Ground state of a quantum graph with one independent loop and ten Dirichlet ends

The wires are AB, AC, AD, DE, DF, EG, EH, GJ, HI, IK, IL, JL, JM, BO, BO, DO, GO, HO, KO, KO, LO, MO, MO of length 1. On each, the Hamiltonian is −d²/dx². At an end marked O, ψ = 0. At the vertices A to M, ψ is continuous and its outgoing slopes add up to zero. Bound the lowest level λ₁.

Bounds are rounded outwards (lower ones down, upper ones up), and the tabulated energies are rounded up. Gaps come from the printed bounds.

The total length is 23, and cutting AC or DF would isolate a part from O, so rearrangement onto an interval with one free end gives λ₁ ≥ π²/2116 ≥ 0.00466.

The torsion function w solves −w″ = 1. Its vertex values, named after the vertices, obey Σ(own − neighbour's)/ℓ = Σℓ/2, summed over a vertex's wires, of lengths ℓ:

6A − 2B − 2C − 2D = 3
−2A + 6B = 3
−2A + 2C = 1
−A + 4D − E − F = 2
−2D + 6E − 2G − 2H = 3
−2D + 2F = 1
−2E + 6G − 2J = 3
−2E + 6H − 2I = 3
−2H + 6I − 2K − 2L = 3
−2G + 6J − 2L − 2M = 3
−2I + 6K = 3
−2I − 2J + 6L = 3
−2J + 6M = 3

So (A, B, C, D, E, F, G, H, I, J, K, L, M) = (2088, 1017, 2409, 1875, 1932, 2196, 1479, 1479, 1542, 1542, 835, 1349, 835)/642.

wire | ℓ | w, with x from the first end | maximum | ∫w | ∫w²
AB | 1 | 348/107 − 125x/107 − x²/2 | 3.252 at A | 2.50156 | 6.491
AC | 1 | 348/107 + x − x²/2 | 3.752 at C | 3.58567 | 12.879
AD | 1 | 348/107 + 18x/107 − x²/2 | 3.266 at x = 18/107 | 3.16978 | 10.058
DE | 1 | 625/214 + 63x/107 − x²/2 | 3.094 at x = 63/107 | 3.04829 | 9.294
DF | 1 | 625/214 + x − x²/2 | 3.421 at F | 3.25389 | 10.610
EG | 1 | 322/107 − 22x/107 − x²/2 | 3.009 at E | 2.73988 | 7.550
EH | 1 | 322/107 − 22x/107 − x²/2 | 3.009 at E | 2.73988 | 7.550
GJ | 1 | 493/214 + 64x/107 − x²/2 | 2.483 at x = 64/107 | 2.43614 | 5.937
HI | 1 | 493/214 + 64x/107 − x²/2 | 2.483 at x = 64/107 | 2.43614 | 5.937
IK | 1 | 257/107 − 193x/321 − x²/2 | 2.402 at I | 1.93458 | 3.845
IL | 1 | 257/107 + 64x/321 − x²/2 | 2.422 at x = 64/321 | 2.33489 | 5.461
JL | 1 | 257/107 + 64x/321 − x²/2 | 2.422 at x = 64/321 | 2.33489 | 5.461
JM | 1 | 257/107 − 193x/321 − x²/2 | 2.402 at J | 1.93458 | 3.845
BO | 1 | 339/214 − 116x/107 − x²/2 | 1.584 at B | 0.87539 | 0.977
BO | 1 | 339/214 − 116x/107 − x²/2 | 1.584 at B | 0.87539 | 0.977
DO | 1 | 625/214 − 259x/107 − x²/2 | 2.921 at D | 1.54361 | 3.095
GO | 1 | 493/214 − 193x/107 − x²/2 | 2.304 at G | 1.23520 | 1.969
HO | 1 | 493/214 − 193x/107 − x²/2 | 2.304 at H | 1.23520 | 1.969
KO | 1 | 835/642 − 257x/321 − x²/2 | 1.301 at K | 0.73364 | 0.681
KO | 1 | 835/642 − 257x/321 − x²/2 | 1.301 at K | 0.73364 | 0.681
LO | 1 | 1349/642 − 514x/321 − x²/2 | 2.101 at L | 1.13396 | 1.655
MO | 1 | 835/642 − 257x/321 − x²/2 | 1.301 at M | 0.73364 | 0.681
MO | 1 | 835/642 − 257x/321 − x²/2 | 1.301 at M | 0.73364 | 0.681

For a positive function, the least value of −w″/w is a lower bound (Barta), so λ₁ ≥ 1/max w ≥ 0.2665. As a trial state, w gives λ₁ ≤ ∫w/∫w² ≈ 44.283/108.28, at most 0.4090.

Grounding one more vertex (ψ = 0 there) gives a lowest level of at most λ₂. The new torsion function peaks at 2.439 for A, 91/30 for B, 2.772 for C, 2.178 for D, 3 for E, 55/18 for F, 3.483 for G, 3.483 for H, 3.627 for I, 3.627 for J, 3.721 for K, 3.670 for L and 3.721 for M. With D grounded it has A = 3/2, B = 1, C = 2, E = 37/22, F = 1/2, G = 39/22, H = 39/22, I = 47/22, J = 47/22, K = 40/33, L = 127/66, M = 40/33 and peaks on IL and on JL, so Barta gives λ₂ ≥ 0.459.

With more digits, the energy of w is 44.2835/108.282 ≈ 0.40896, and its variance is 23/108.282 − 0.40896² ≈ 0.04516. Temple's bound is 0.40896 − 0.04516/(0.459 − 0.40896), which leaves nothing. Each further step solves −v″ = w and replaces w by v. The table gives its energy and variance, and Temple's bound both with λ₂ ≥ 0.459 and with λ₂ ≥ 0.604, which an exact count of levels proves.

step | upper | variance | lower, with 0.459 | with 0.604 | smaller gap/upper | time so far
1 | 0.4090 | 0.04516 | no bound | 0.1774 | 57% | <1 ms
2 | 0.38753 | 0.00235 | 0.3546 | 0.3766 | 2.8% | 4 ms
3 | 0.38217 | 0.00077 | 0.3721 | 0.3786 | 0.93% | 7 ms
4 | 0.3802 | 0.00030 | 0.3763 | 0.3788 | 0.37% | 10 ms

With the bound on λ₂ at 1.59 times the last energy, this converges slowly. On a wire of length ℓ, a solution of energy k² is fixed by its end values, which allows an exact count. The number of levels below k² is Σ⌊kℓ/π⌋ plus the number of negative Gaussian pivots of the vertex matrix with diagonal Σ cot kℓ and off-diagonals −1/sin kℓ.

Here every kℓ is below π, so only the pivots count.

k | pivots, A to M | count
0.6154 | 4.24, 3.54, 0.566, 3.54, 3.39, 0.354, 2.83, 2.12, 2.83, 2.66, 3.11, 0.780, 0.051 | 0
0.6155 | 4.24, 3.54, 0.566, 3.54, 3.39, 0.353, 2.83, 2.12, 2.83, 2.65, 3.11, 0.769, −0.013 | 1

The count alone gives 0.37871 ≤ λ₁ ≤ 0.37885. The iteration's best lower bound is sharper, so in all 0.3788 ≤ λ₁ ≤ 0.37885.